Ising model on the half-garnet lattice: how to share the energy among clusters

The infinite half-garnet lattice has sites (3,0,−2), (2,1,0), (−2,3,0), (0,2,1), (1,0,2), (0,−2,3), repeated with periods (4,4,4), (4,−4,4) and (−4,4,4), with metric R² = x² + y² + z². Each site has a spin σ = ±1, and H = Σ J σᵢσⱼ − Σ h σᵢ, counting each pair once, with couplings labelled by symmetry class.

class | R² | example | pairs per site
1 | 6 | (2,1,0) to (0,2,1) | 2
2 | 20 | (2,1,0) to (−2,3,0) | 2

Bound the ground-state energy per site, E₀, for (J₁, J₂, h) = (4, 1, 2), (6, 4, 3) and (6, 1, 5).

With spatial averages M = ⟨σ⟩ and C = ⟨σᵢσⱼ⟩, the energy per site is E = 2J₁C₁ + 2J₂C₂ − hM. If a cluster's energy ε averages to E over its symmetry images, then E₀ ≥ min ε. Equal shares divide each coefficient by the number of such terms in the cluster. Optimized shares, from a linear program, move weight between terms that are congruent under the lattice's symmetries. Consistent marginals also allow differences of congruent products that are not in H, which average to zero too. Every bound is checked exactly on all states. The clusters need not be nested, and a site's letter also stands for its value.

sites | cluster | terms in M, C₁, C₂ | states up to symmetry
5 | a (3,0,−2), b (4,2,−1), c (2,1,0), d (0,2,1), e (1,0,2) | 5, 6, 2 | 14
6 | a (3,0,−2), b (2,1,0), c (−2,3,0), d (0,2,1), e (1,0,2), f (0,−2,3) | 6, 6, 3 | 24
7 | a (3,0,−2), b (4,2,−1), c (2,1,0), d (−2,3,0), e (0,2,1), f (1,0,2), g (−1,4,2) | 7, 9, 4 | 72
9 | a (3,0,−2), b (4,2,−1), c (2,1,0), d (−2,3,0), e (0,2,1), f (1,0,2), g (−1,4,2), k (0,−2,3), l (2,−1,4) | 9, 12, 6 | 104
11 | a (2,−1,−4), b (4,−2,−3), c (3,0,−2), d (4,2,−1), e (2,1,0), f (−2,3,0), g (6,3,0), k (0,2,1), l (1,0,2), m (0,−2,3), o (2,−1,4) | 11, 14, 8 | 1056

The 5-site cluster can be checked by hand. The table below lists its states up to symmetry, with their sums of the terms in M, C₁, C₂, and their energies.
For (4, 1, 2), equal shares for (M, C₁, C₂) are (−2/5, 4/3, 1), which gives ε₁ ≥ −76/15. Adding −(8/15)(ab + de) + (4/15)(ac + bc + cd + ce), which averages to 0, gives ε₁′ ≥ −4.
For (6, 4, 3), equal shares are (−3/5, 2, 4), which gives ε₂ ≥ −63/5. Adding −(3/20)(a + b + d + e) + (3/5)c − 2(ab + de) + (ac + bc + cd + ce), which averages to 0, gives ε₂′ ≥ −8.
For (6, 1, 5), equal shares are (−1, 2, 1), which gives ε₃ ≥ −7. Adding −(1/3)(ab + de) + (1/6)(ac + bc + cd + ce), which averages to 0, gives ε₃′ ≥ −19/3.

abcde | sums of its terms | 15ε₁ | 5ε₁′ | 5ε₂ | 2ε₂′ | ε₃ | 3ε₃′
+++++ | 5, 6, 2 | 120 | 40 | 85 | 34 | 9 | 27
++++− | 3, 2, 0 | 22 | 10 | 11 | 9 | 1 | 4
+++−− | 1, 2, −2 | 4 | −4 | −23 | −16 | 1 | 1
++−++ | 3, −2, 2 | −28 | −20 | 11 | −14 | −5 | −19
++−+− | 1, −2, 0 | −46 | −18 | −23 | −15 | −5 | −16
++−−− | −1, 2, −2 | 16 | 0 | −17 | −16 | 3 | 7
+−++− | 1, −2, −2 | −76 | −20 | −63 | −16 | −7 | −19
+−+−+ | 1, −2, 2 | −16 | 0 | 17 | 16 | −3 | −7
+−+−− | −1, −2, 0 | −34 | −14 | −17 | −9 | −3 | −10
+−−+− | −1, −2, −2 | −64 | −16 | −57 | −16 | −5 | −13
+−−−+ | −1, −2, 2 | −4 | 4 | 23 | 16 | −1 | −1
+−−−− | −3, 2, 0 | 58 | 22 | 29 | 15 | 7 | 22
−−+−− | −3, −2, 2 | 8 | −8 | 29 | −2 | 1 | −1
−−−−− | −5, 6, 2 | 180 | 60 | 115 | 46 | 19 | 57

For (4, 1, 2), take σ = −1 only where x − z ≡ 2, 7, 13 mod 16 (12-site cell). Its moments (M, C₁, C₂) are (1/6, −1/3, −1/3), so E₀ ≤ −11/3. The table gives a lowest state of each cluster under equal shares, and its lower bounds. Gaps, in brackets, are relative to the ordering energy (a uniformly random configuration’s energy minus this one’s), 11/3. Consistent marginals gain nothing over optimized shares on these clusters.

sites | lowest state | equal | optimized
5 | +−++− | −76/15 (38%) | −4 (9.1%)
6 | +−+−+− | −14/3 (27%) | −4 (9.1%)
7 | +−+−+−+ | −104/21 (35%) | −4 (9.1%)
9 | +−+−+−++− | −38/9 (15%) | −4 (9.1%)
11 | +−−+++−−++− | −355/77 (26%) | −4 (9.1%)

So −4 ≤ E₀ ≤ −11/3. On 5 sites equal shares pick +−++−, which, averaged over the cluster's symmetries, gives ⟨ac⟩ = 0 but ⟨ab⟩ = −1, although these are congruent.

For (6, 4, 3), take σ = −1 only where x + y − z ≡ 1 mod 4 (6-site cell). Its moments are (0, 0, −1), so E₀ ≤ −8. Gaps, in brackets, are relative to the ordering energy, 8. Consistent marginals gain nothing over optimized shares on these clusters. An entry “same” repeats the bound to its left.

sites | lowest state | equal | optimized
5 | +−++− | −63/5 (58%) | −8
6 | ++−+−− | −8 | same
7 | +−+−+−+ | −87/7 (55%) | −8
9 | +−+−+−++− | −29/3 (21%) | −8
11 | +−+−−+++−−+ | −747/77 (21%) | −8

So E₀ = −8.

For (6, 1, 5), take σ = −1 only at (2,1,−8), (0,−2,−5), (0,6,−5), (−4,6,−3), (−3,−4,−2), (3,0,−2), (−3,4,−2), (12,2,−1), (−6,1,0), (6,3,0), (14,3,0), (0,−6,1), (0,2,1), (7,−4,2), (1,0,2), (9,0,2), (−2,−3,4), (10,−1,4), (−2,5,4), (2,7,4), (4,−2,5), (−5,0,6), (5,4,6), (−4,2,7), (2,1,8), (0,−2,11), (3,0,14), with periods (8,8,−8), (−8,8,8), (12,−4,12) (72-site cell). Its moments are (1/4, −1/3, −2/9), so E₀ ≤ −205/36. Gaps, in brackets, are relative to the ordering energy, 205/36. Consistent marginals gain nothing over optimized shares on these clusters.

sites | lowest state | equal | optimized
5 | +−++− | −7 (23%) | −19/3 (11%)
6 | +−+−+− | −22/3 (29%) | −19/3 (11%)
7 | +−+−+−+ | −47/7 (18%) | −19/3 (11%)
9 | ++−+++−−+ | −19/3 (11%) | same
11 | ++−+++−−++− | −1079/154 (23%) | −19/3 (11%)

So −19/3 ≤ E₀ ≤ −205/36.

The linear programs for the two largest clusters took 0.05 s on 9 sites and 1 s on 11 sites.